Counting the bound states of the well (1 + 5r)/(1 + r)⁶

In the continuum in three dimensions, H = −∇² + V(r) (ħ = 1, mass ½), with V(r) = −500(1 + 5r)/(1 + r)⁶. For E = 0, −50 and −130, limit the number N(ℓ) of levels below E with angular momentum ℓ, and the total Σ(2ℓ + 1)N(ℓ).

Limits and their constants are rounded outwards to the digits shown (lower ones down, upper ones up), before being turned into whole counts. The tables' limits and the percentages come from the printed numbers.

In t = ln r, N(ℓ) counts the levels of −d²/dt² − q below −λ², where λ = ℓ + ½ and q = r²(E − V). At E = 0, q = 500r²(1 + 5r)/(1 + r)⁶, which peaks at r ≈ 0.88. As q ≤ 47.36 ≤ 7.5², only ℓ ≤ 6 can count (Hardy). Each nodal interval needs its own share of ∫q₊^p dt, where q₊ = max(q, 0) (Bargmann for p = 1, otherwise Glaser–Martin–Grosse–Thirring):
∫q₊ dt = 325/3 ≈ 108.33, times 1/2, gives N ≤ 54.17/λ
∫q₊² dt = 2443750/693 ≈ 3526.3, times 3/16, gives N ≤ 661.2/λ³
∫q₊⁴ dt ≈ 5514000, times 945/8192, gives N ≤ 636100/λ⁷
∫√q₊ dt ≈ 23.534, times 2/π, gives N ≤ 14.99, as V is monotonic (Calogero–Cohn)
Solvable wells in t, with y ∝ r^b, give both limits. Pöschl and Teller's c + Ay/(1 + y)² has ⌈(√(A + b²/4) − 2√(λ² − c))/b − ½⌉ levels. A negative count means none. Interval arithmetic proves:
(a) Aimed at ℓ = 4, y = (r/0.88)^(3/2) allows q ≥ −9.7 + 228y/(1 + y)², so N ≥ ⌈9.578 − 4√(λ² + 9.7)/3⌉.
(b) Aimed at ℓ = 0, y = (r/0.84)^(3/2) allows q ≥ −4.67 + 192y/(1 + y)², so N ≥ ⌈8.751 − 4√(λ² + 4.67)/3⌉.
(c) Aimed at ℓ = 4, y = (r/0.88)² allows q ≤ 8.07 + 168y/(1 + y)², so N ≤ ⌈6.000 − √(λ² − 8.07)⌉ for λ² > 8.07.
(d) Aimed at ℓ = 0, y = (r/0.82)² allows q ≤ 0.14 + 288y/(1 + y)², so N ≤ ⌈8.000 − √(λ² − 0.14)⌉.
The table has the three integral limits that depend on λ, which are to be rounded down, and the lettered ones, which are to be rounded up. Then come the range that all the limits prove, Calogero and Cohn's included, and the true N from a validated node count.
ℓ | p=1 | p=2 | p=4 | (a) | (b) | (c) | (d) | proved | N
0 | 108.4 | 5290 | 81500000 | 5.37 | 5.79 | none | 7.67 | 6–8 | 7
1 | 36.2 | 196 | 37300 | 4.96 | 5.24 | none | 6.55 | 6–7 | 6
2 | 21.7 | 42.4 | 1050 | 4.25 | 4.34 | none | 5.53 | 5–6 | 5
3 | 15.5 | 15.5 | 98.9 | 3.33 | 3.26 | 3.96 | 4.53 | 4 | 4
4 | 12.1 | 7.26 | 17.1 | 2.28 | 2.09 | 2.52 | 3.52 | 3 | 3
5 | 9.85 | 3.98 | 4.18 | 1.15 | 0.87 | 1.30 | 2.52 | 2 | 2
6 | 8.34 | 2.41 | 1.30 | −0.04 | −0.39 | 0.16 | 1.52 | 0–1 | 0
The total, 127, is bracketed by 6 + 18 + 25 + 28 + 27 + 22 = 126 and 8 + 21 + 30 + 28 + 27 + 22 + 13 = 149. For ℓ ≤ 6, Bargmann alone allows 737, and all the integrals 333. Numerically, as λ rises from ½, N drops at λ ≈ 1.105, 2.090, 3.025, 3.924, 4.796, 5.647 and 6.481. These have Σλ ≈ 27.068 and Σλ³ ≈ 661.19, which are 50% and 99.998% of their Lieb–Thirring limits, 54.17 and 661.2.

At E = −50, q = 50r²(−1 + 10/(1 + r)⁶ + 50r/(1 + r)⁶), which peaks at r ≈ 0.52 and vanishes at 0.970. As q ≤ 25.95 ≤ 5.5², only ℓ ≤ 4 can count. The integrals are about 37.026, 674.20, 321270 and 10.628, so N ≤ 18.52/λ, 126.5/λ³, 37070/λ⁷ and 6.77.
Morse's c + A(2y − y²) has ⌈(√A − √(λ² − c))/|b| − ½⌉ levels.
(a) Aimed at ℓ = 3, y = r/0.52 allows q ≥ −13.23 + 39(2y − y²), so N ≥ ⌈5.744 − √(λ² + 13.23)⌉.
(b) Aimed at ℓ = 0, y = (r/0.55)^(5/4) allows q ≥ −2.09 + 26(2y − y²), so N ≥ ⌈3.579 − 4√(λ² + 2.09)/5⌉.
(c) Aimed at ℓ = 3, y = (r/0.48)³ allows q ≤ 6.28 + 84y/(1 + y)², so N ≤ ⌈2.596 − 2√(λ² − 6.28)/3⌉ for λ² > 6.28.
(d) Aimed at ℓ = 0, y = (r/0.5)² allows q ≤ 0.03 + 104y/(1 + y)², so N ≤ ⌈4.624 − √(λ² − 0.03)⌉.
ℓ | p=1 | p=2 | p=4 | (a) | (b) | (c) | (d) | proved | N
0 | 37.1 | 1020 | 4750000 | 2.07 | 2.35 | none | 4.16 | 3–5 | 3
1 | 12.4 | 37.5 | 2170 | 1.80 | 1.91 | none | 3.14 | 2–4 | 3
2 | 7.41 | 8.10 | 60.8 | 1.33 | 1.26 | none | 2.14 | 2–3 | 2
3 | 5.30 | 2.96 | 5.77 | 0.69 | 0.54 | 0.97 | 1.13 | 1 | 1
4 | 4.12 | 1.39 | 0.993 | −0.05 | −0.21 | 0.11 | 0.13 | 0 | 0
The total, 29, is bracketed by 3 + 6 + 10 + 7 = 26 and 5 + 12 + 15 + 7 = 39.

At E = −130, q = 10r²(−13 + 50/(1 + r)⁶ + 250r/(1 + r)⁶), which peaks at r ≈ 0.34 and vanishes at 0.566. As q ≤ 11.93 ≤ 3.5², only ℓ ≤ 2 can count. The integrals are about 15.1084, 124.37, 12395 and 6.5470, so N ≤ 7.555/λ, 23.32/λ³, 1430/λ⁷ and 4.17.
(a) Aimed at ℓ = 2, y = (r/0.34)^(5/4) allows q ≥ −4.12 + 16(2y − y²), so N ≥ ⌈2.700 − 4√(λ² + 4.12)/5⌉.
(b) Aimed at ℓ = 0, y = (r/0.34)^(3/2) allows q ≥ −0.6 + 12(2y − y²), so N ≥ ⌈1.809 − 2√(λ² + 0.6)/3⌉.
(c) Aimed at ℓ = 2, y = (r/0.32)³ allows q ≤ 2.21 + 40y/(1 + y)², so N ≤ ⌈5/3 − 2√(λ² − 2.21)/3⌉ for λ² > 2.21.
(d) Aimed at ℓ = 0, y = (r/0.27)^(5/2) allows q ≤ 0.1 + 56y/(1 + y)², so N ≤ ⌈2.535 − 4√(λ² − 0.1)/5⌉.
ℓ | p=1 | p=2 | p=4 | (a) | (b) | (c) | (d) | proved | N
0 | 15.2 | 187 | 184000 | 1.02 | 1.19 | none | 2.23 | 2–3 | 2
1 | 5.04 | 6.91 | 83.7 | 0.68 | 0.68 | 1.54 | 1.37 | 1–2 | 1
2 | 3.03 | 1.50 | 2.35 | 0.12 | 0.06 | 0.33 | 0.56 | 1 | 1
The total, 10, is bracketed by 2 + 3 + 5 = 10 and 3 + 6 + 5 = 14.